Vibrational levels v = 0 to 3 of ²⁷Al⁷⁸Se

The ²Σ⁺ state of ²⁷Al⁷⁸Se, not rotating and with electron spin ignored, is modelled in cm⁻¹ on the whole line by

H = −2.153 d²/dx² + V, V = 24740y² + 100y³ − 1600y⁴ − 300y⁵ + 3000y⁶, y = 1 − e⁻ˣ < 1.

Here x = 1.6(r − 2.177) for a bond length r in Å, and the reduced mass 20.041 u gives the kinetic coefficient K = 2.153. V was fitted to B3LYP/def2-TZVPP energies from 1.96 to 2.51 Å (rms error 0.4 cm⁻¹ about its unrounded minimum) and made to keep a single well outside that range; the rounded numbers define H.

Enclose the eigenvalues E₀ < … < E₃. Could a single Morse curve have these 4 levels? All claims are about this model, not about experiment.

Bounds, including derived ones and any figure marked "at least", are rounded outwards (lower ones down, upper ones up). Unless stated otherwise, widths and differences come from the printed numbers.

A lower bound on E₃ from a trial function needs one on E₄ first. The Morse curve M = 24500y² lies under V, since V − M ≈ 240y² + 100y³ − 1600y⁴ − 300y⁵ + 3000y⁶ is never negative for y ≤ 1 (Sturm's theorem). Its levels, 459.3408(v + ½) − 2.153(v + ½)², are lower bounds by the min–max principle: E₀ ≥ 229.1, E₁ ≥ 684.1, E₂ ≥ 1134.8, E₃ ≥ 1581.3 and E₄ ≥ 2023.4.

As trial functions take φ_v = exp(−(106.508 − v)x − 107e⁻ˣ) L_v^(213.016 − 2v)(214e⁻ˣ), with L a Laguerre polynomial. They are the eigenfunctions of a Morse curve close to 24650(y + 7.48×10⁻⁵)², and their mean energies ε and variances σ² are rational. Kato's inequalities, ε − σ²/(β − ε) ≤ E_v ≤ ε + σ²/(ε − α) for E_(v−1) ≤ α < ε < β ≤ E_(v+1), pass each level's best bound so far to its neighbour. Going down, the first step is 1587.000906 − 0.86489/(2023.4 − 1587.000906) for E₃. Going up from E₀ ≤ 230.15719, the first step is 687.072003 + 0.2068/456.914813 for E₁.

v | ε | σ² | lower | upper
0 | 230.157188 | 0.1501 | 230.15685 | 230.15719
1 | 687.072003 | 0.2068 | 687.07154 | 687.07246
2 | 1139.341612 | 0.4136 | 1139.34068 | 1139.34253
3 | 1587.000906 | 0.86489 | 1586.99892 | 1587.00284

Lehmann's method uses all functions at once: if (H − λ)(H − 2023.4) is negative on a j-dimensional space, at least j levels lie between λ and 2023.4, and as at most 4 lie below that, E_(4−j) > λ. Take exp(−(103.508 + k)x − 107e⁻ˣ) for k = 0, …, N − 1, which span φ₀ to φ₃ at N = 4. With Ritz values from above, the widths, in parts per million of the fundamental (456.9 cm⁻¹), are as follows. The first row is the table above, and the others are taken before rounding. Only the first row's time includes optimizing the exponents.

functions | E₀ | E₁ | E₂ | E₃ | time
one each | 0.74 | 2.0 | 4.0 | 8.6 | 500 ms
N = 4 | 0.032 | 0.19 | 0.75 | 3.9 | 7 ms
N = 8 | <0.001 | <0.001 | 0.0054 | 0.20 | 10 ms
N = 12 | <0.001 | <0.001 | <0.001 | <0.001 | 20 ms

Combining the same 4 functions divides the width by 23 for E₀, and by 2.2 for E₃. To these digits no ε falls below its level, though only that of φ₀ is an upper bound in general. The best of these enclosures for ²⁷Al⁷⁸Se, rounded outwards, are:

v | E_v | E_v − 2E_(v−1) + E_(v−2)
0 | [230.15702, 230.15703] | –
1 | [687.07188, 687.07189] | –
2 | [1139.34157, 1139.34158] | [−4.64519, −4.64515]
3 | [1587.00047, 1587.00048] | [−4.61081, −4.61077]

A Morse spectrum has equal second differences, so these levels are not one. Extrapolating it from the lowest three gives 3E₂ − 3E₁ + E₀ for v = 3. That lies in [1586.96606, 1586.96613], and is too low by at least 0.034 cm⁻¹.

Gaps and ratios use the printed bounds unless stated. Intermediate decimals and uncertified values are each rounded from full precision.